A four-state model of the dipole moment μ_y of formaldehyde oxide, bounded by hand

Formaldehyde oxide, H₂COO, has a symmetric H₂C–O unit in the yz plane, with z pointing from C to O, and O′ turned about z by τ from the +y side. It has C–H = 1.09 Å, C–O = 1.26 Å, O–O′ = 1.32 Å, ∠HCO = 117°, ∠COO′ = 120° and τ = 0°. Take the Coulomb Hamiltonian Ĥ of 18 electrons (6 more are frozen) in 11 orbitals: 4a′² 5a′² 6a′² 7a′² 8a′² 1a″² 9a′² 10a′² 2a″² of Hartree–Fock (RHF) in cc-pVDZ, and the lowest 2 of the 5 virtual combinations closest to the STO-3G space. A is the dipole moment μ_y, Σqy over all charges q, about the centre of nuclear charge (in D).

Keep only the RHF determinant Φ and the normalized parts 1a″² → 3a″² of ĤΦ, 2a″ → 3a″ of AΦ and 2a″² → 3a″² of ĤΦ. In that order, rounding defines a finite model. With rows separated by semicolons, the energy above Φ's, in 0.01 Eh, is
H = [0, 12, 0, 9; 12, 105, 4, 10; 0, 4, 33, 21; 9, 10, 21, 86],
and A = −2.342 + 0.1B, with
B = [0, 0, 18, 0; 0, 10, 0, 0; 18, 0, 36, 18; 0, 0, 18, 73].
Enclose ⟨B⟩ in the lowest eigenvector ψ of H, whose eigenvalue is E₀. Bounds are rounded outwards.

The bounds on s² and 2sΔ, and the second proof's energy U, are rounded up before they are used. Widths and the percentage come from the printed numbers.

Without its first row and column, H has Gershgorin discs that start at 105 − 4 − 10 = 91, 33 − 4 − 21 = 8 and 86 − 10 − 21 = 55. By interlacing, its second eigenvalue is at least β = 8. The discs of B give −18 ≤ B ≤ 91. A trial vector with mean energy U and variance σ² is within an angle of ψ whose sine s obeys s² ≤ σ²/(σ² + (β − U)²). If B has mean b and variance Δ² in it, splitting ψ along and across it gives b − 2sΔ − s²(b + 18) ≤ ⟨B⟩ ≤ b + 2sΔ + s²(91 − b).

Φ itself has U = b = 0, σ² = 12² + 9² = 225 and Δ² = 18² = 324. So s² ≤ 225/(225 + 8²) ≈ 0.779, 2sΔ ≤ 31.8, and ⟨B⟩ lies in [−46, 103].

First-order perturbation theory gives (1, −12/105, 0/33, −9/86), and 20 times that rounds to v = (20, −2, 0, −2). Then v·v = 408, Hv = (−42, 10, −50, −12) and Bv = (0, −20, 324, −146), so U = −836/408 ≈ −2.04902, σ² = 4508/408 − U² ≈ 6.8505, b = 332/408 ≈ 0.814 and Δ² = 126692/408 − b² ≈ 309.9. So s² ≤ 6.8505/(6.8505 + 10.049²) ≈ 0.0636, 2sΔ ≤ 8.88, and ⟨B⟩ lies in [−10, 16].

Correcting each entry but the first by its residual over H_ii − U gives (20, −2 − 5.9/107, 50/35, −2 + 16.1/88), and 5 times that rounds to v = (100, −10, 7, −9). Then v·v = 10230, Hv = (−201, 88, 2, 173) and Bv = (126, −100, 1890, −531), so U = −22523/10230 ≈ −2.20166, σ² = 78078/10230 − U² ≈ 2.7849, b = 31609/10230 ≈ 3.090 and Δ² = 3879937/10230 − b² ≈ 369.7. So s² ≤ 2.7849/(2.7849 + 10.202²) ≈ 0.0261, 2sΔ ≤ 6.22, and ⟨B⟩ lies in [−4, 12].

A second proof needs no gap. If H + λB − L is positive, its mean in ψ gives λ⟨B⟩ ≥ L − E₀ ≥ L − U, with U = −2.201 from the last v. Each L is just under the lowest eigenvalue of H + λB, found numerically, at the best of 12 round λ of each sign. For λ = 0.05 and L = −2.087 that matrix is [2.087, 12, 0.9, 9; 12, 107.587, 4, 10; 0.9, 4, 36.887, 21.9; 9, 10, 21.9, 91.737]. Eliminating from the last row up, exactly but shown rounded, leaves [1.204, 11.0189, −1.2485; 11.0189, 106.4969, 1.6127; −1.2485, 1.6127, 31.6589], then [1.1548, 11.0825; 11.0825, 106.4148], and finally 1.1548 − 11.0825²/106.4148 ≈ 0.0006. All pivots are positive, so ⟨B⟩ ≥ (−2.087 + 2.201)/0.05 = 2.28.

For λ = −0.05 and L = −2.443 that matrix is [2.443, 12, −0.9, 9; 12, 106.943, 4, 10; −0.9, 4, 33.643, 20.1; 9, 10, 20.1, 84.793]. Eliminating from the last row up, exactly but shown rounded, leaves [1.4877, 10.9386, −3.0334; 10.9386, 105.7637, 1.6295; −3.0334, 1.6295, 28.8783], then [1.1691, 11.1098; 11.1098, 105.6717], and finally 1.1691 − 11.1098²/105.6717 ≈ 0.001. All pivots are positive, so ⟨B⟩ ≤ (−2.443 + 2.201)/(−0.05) = 4.84.

The second proof's interval is 6.2 times narrower than the first proof's best. Together they put ⟨B⟩ in [2.28, 4.84], and this model's ⟨A⟩ in [−2.114, −1.858] D. Diagonalization (uncertified) gives E₀ = −2.231, a second eigenvalue of 26.0 against β = 8, and ⟨B⟩ = 3.531, of whose size the width is 73%. With all ¹A′ states of these orbitals, ⟨A⟩ would be −1.92; the bounds cover neither the truncation nor the rounding.